Is there a gap in a qutrit chain with the moves 01 ↔ 20, 02 ↔ 10 and 12 ↔ 22?

Each site of an infinite chain has the states |0⟩, |1⟩, |2⟩, and H = Σhᵢ, where hᵢ acts on 2 consecutive sites as 2P₁ + P₂ + P₃ + P₄, with orthogonal projectors on
P₁: 2|01⟩ + 3|20⟩
P₂: 2|02⟩ − |10⟩
P₃: |12⟩ − 2|22⟩
P₄: |21⟩
Bound Δ, the infimum of the positive spectrum over all finite defects and domain walls between zero-energy states.

All bounds are rounded outwards (lower ones down, upper ones up). The percentage width comes from the printed bounds, as does the percentage after “at least”, which is rounded down.

The moves conserve the count N(1) + N(2). Up to period 3, the repeating patterns on which no term acts are 0 and 1.

Upper bounds. H maps a finite defect in such patterns only to other shapes and positions of it, and any positive level among these is at least Δ (z is the Bloch phase per step, tried at ±1). A search of hundreds of defects for low levels gave this example:
- …000 1 000… and …000 2 000… form a closed class, which travels in steps of 2. On it 65H = [[53,60−26z⁻¹], [60−26z,142]]. At z = −1 the lowest level is (195 − √37505)/130 ≤ 0.0102918.

On 3 sites, h₁+h₂ splits the strings on which it acts into connected classes:
001 020 100: [[40,60,0], [60,142,−26], [0,−26,13]]/65, characteristic polynomial x(65x² − 195x + 58), eigenvalues 0, 0.335, 2.67
002 010 200: [[52,−26,0], [−26,53,60], [0,60,90]]/65, characteristic polynomial x(65x² − 195x + 122), eigenvalues 0, 0.889, 2.11
011 021 101 120 201 220: [[40,0,0,0,60,0], [0,117,−26,0,0,0], [0,−26,53,60,0,0], [0,0,60,103,0,−26], [60,0,0,0,130,60], [0,0,0,−26,60,142]]/65, eigenvalues 0.0307, 0.138, 1.46, 1.81, …
012 022 102 110 202 210: [[53,−26,0,0,60,0], [−26,104,−26,0,0,0], [0,−26,65,−26,0,0], [0,0,−26,13,0,0], [60,0,0,0,142,−26], [0,0,0,0,−26,78]]/65, eigenvalues 0.0121, 0.223, 0.978, 1.16, …
112 122 212 222: [[1,−2,0,0], [−2,5,0,−2], [0,0,6,−2], [0,−2,−2,8]]/5, characteristic polynomial 125x⁴ − 500x³ + 625x² − 250x + 4, eigenvalues 0.0167, 0.818, 1.18, 1.98
121 221: [[6,−2], [−2,9]]/5, eigenvalues 1, 2
211: 1

Lower bounds. Let εₘ be the least nonzero level of m consecutive terms with open ends. Terms more than 1 apart commute, so their products are ≥ 0, and ‖h‖ ≤ 2. Squaring the block and adding its translates, as Knabe did, then gives Δ ≥ (mεₘ − 2)/(m − 1), which no length below makes positive. More flexibly, a semidefinite program makes Σᵢⱼhᵢhⱼ/(m − |i − j|) − γΣhᵢ/m + Y⊗1 − 1⊗Y ≥ 0 on the block, where Y acts on the excited states of m − 1 terms, within each class of strings that they connect. Over all translates Y cancels and only distant products are missing, so H² ≥ γH and Δ ≥ γ.
m | largest matrix | εₘ ≥ | in the class of | unknowns in Y | γ | seconds
2 | 6 | 0.0120 | 012 | 4 | fails (≈ −1.2) | 0.02
3 | 16 | 0.0107 | 0011 | 62 | fails (≈ −0.10) | 0.05
4 | 40 | 0.0110 | 00012 | 490 | 0.00575 | 0.3
5 | 120 | 0.00965 | 000011 | 3906 | 0.0102917 | 10

What mattered at m = 4. Each version of that inequality is limited by a worst block state (uncertified), whose products at distance 0, 1, … add up to about the best γ, in units of its energy. With Y = 0 it has 33, 47, 17, 3% of its energy on successive terms, whereas Y forces equal shares.
version | % of its energy in the leading parts of h | products by distance | γ
Y = 0 | P₁: 60, P₃: 30, P₂: 5, P₄: 5 | 1.604, −2.174, 0.210, 0.013 | none
no products beyond distance 1 | P₃: 40, P₁: 38, P₂: 20, P₄: 2 | 1.384, −1.784 | none
full | P₂: 44, P₃: 42, P₁: 11, P₄: 3 | 1.1140, −1.3036, 0.1888, 0.0066 | 0.00575

So 0.0102917 ≤ Δ ≤ 0.0102918, a width of under 0.001% of the upper bound. The level ε₅ ≤ 0.00966, with 14, 52, 17, 13, 4% of its energy on successive terms, lies at least 6.1% below Δ: the ends put it inside the bulk gap.